Barta's bound for the XXZ model on a 10-site fragment of the body-centred cubic lattice

For 10 spins 1/2, H = Σ (SᵢˣSⱼˣ + SᵢʸSⱼʸ + 2 SᵢᶻSⱼᶻ) over 13 bonds: 1–2, 1–4, 1–5, 2–6, 2–7, 3–7, 3–8, 3–9, 4–7, 4–9, 7–10, 8–10, 9–10. Bound the lowest energy E with total Sᶻ = 0, and the step from E to the lowest energy with Sᶻ = 1.

Bounds are rounded outwards (lower ones down, upper ones up) unless marked “about”, and the stars' minima are rounded down. Errors and the step's range come from the printed bounds.

Rotating the sublattice {1,6,7,8,9} by π about z (Marshall) makes every exchange element −1/2, so E ≥ min Hψ/ψ for any ψ > 0 on the 252 configurations with 5 spins down. If a counts antiparallel bonds, ψ = 1 has Hψ/ψ = 6.5 − 1.5a. As a is at most 13 and averages 13×2×5×5/(10×9) = 65/9, −13 ≤ E ≤ −4.333.

Take ψ = tᵃ with t = 1.47. Exchanging an antiparallel bond's spins adds −½t^(the change in a) to the diagonal energy. The worst configuration at each a:
a | configurations | down spins of the worst | Hψ/ψ
13 | 2 | {1,6,7,8,9} | −6.5 − ½(2t⁻² + 2t⁻³ + 5t⁻⁴ + 4t⁻⁵) ≥ −8.105
11 | 8 | {1,2,7,8,9} | −4.5 − ½(t² + 1 + t⁻² + 5t⁻³ + 3t⁻⁴) ≥ −7.421
10 | 8 | {2,3,4,5,8} | −3.5 − ½(t³ + 1 + t⁻¹ + 3t⁻² + 2t⁻³ + 2t⁻⁴) ≥ −7.152
9 | 26 | {1,4,6,7,8} | −2.5 − ½(t⁴ + 1 + 4t⁻¹ + 2t⁻² + t⁻³) ≥ −7.316
8 | 62 | {1,4,6,8,9} | −1.5 − ½(t⁵ + 5 + 2t⁻¹) ≥ −8.113
7 | 58 | {2,3,5,7,8} | −0.5 − ½(t⁴ + t³ + 2t + 3) ≥ −7.394
6 | 62 | {1,2,3,4,7} | 0.5 − ½(t⁵ + 3t² + t + 1) ≥ −7.409
5 | 16 | {2,3,6,7,8} | 1.5 − ½(2t⁴ + t³ + 2t) ≥ −6.228
4 | 8 | {1,2,5,6,8} | 2.5 − ½(t⁵ + t⁴ + 2t) ≥ −4.737
3 | 2 | {1,2,4,5,6} | 3.5 − ½(t³ + t² + t) ≥ 0.096
So E ≥ −8.113. Raising t worsens the row a = 8, and lowering it a = 13. Numerically, those values of a hold 6.7% and 66% of the true state's weight.

For comparison, a star of d bonds with Sᶻ = m has its lowest level at −Δ/4 − ½√((d+1)²/4 + (Δ² − 1)m²) if |m| ≤ (d − 1)/2, where Δ = 2 is the zz coupling. Its polarized states, at Δd/4, lie higher. H is the sum of the stars of 1 and 3 bonds around {2,3,4,5,10}, with the minima −0.5 − 2/4 and −0.5 − ½√(2² + 3×1²), so E ≥ −1 − 4×1.823 = −8.292.

The eigenvector certifies −7.51532 ≤ E ≤ −7.51531. Barta's and Rayleigh's bounds, each optimized, with parameters counted after symmetry and errors relative to that upper end:
  tᵃ (1 parameter): −8.107 (7.9%) and −7.176 (4.5%)
  a factor per bond (10 parameters): −7.844 (4.4%) and −7.345 (2.3%)
  + pairs at distance 2 (23 parameters): −7.687 (2.3%) and −7.445 (0.94%)
  + all pairs (28 parameters, 0.1 s): −7.602 (1.2%) and −7.500 (0.20%)
Rayleigh's best t is about 1.823, and at its unrounded value Barta's bound is about −16.6.

With 4 spins down, such functions give [−6.697, −6.563]. So by them alone the step lies between −6.697 + 7.5 = 0.803 and −6.563 + 7.602 = 1.039. That sector's eigenvector certifies [−6.57488, −6.57487], and the two eigenvectors narrow the difference to [0.94043, 0.94045].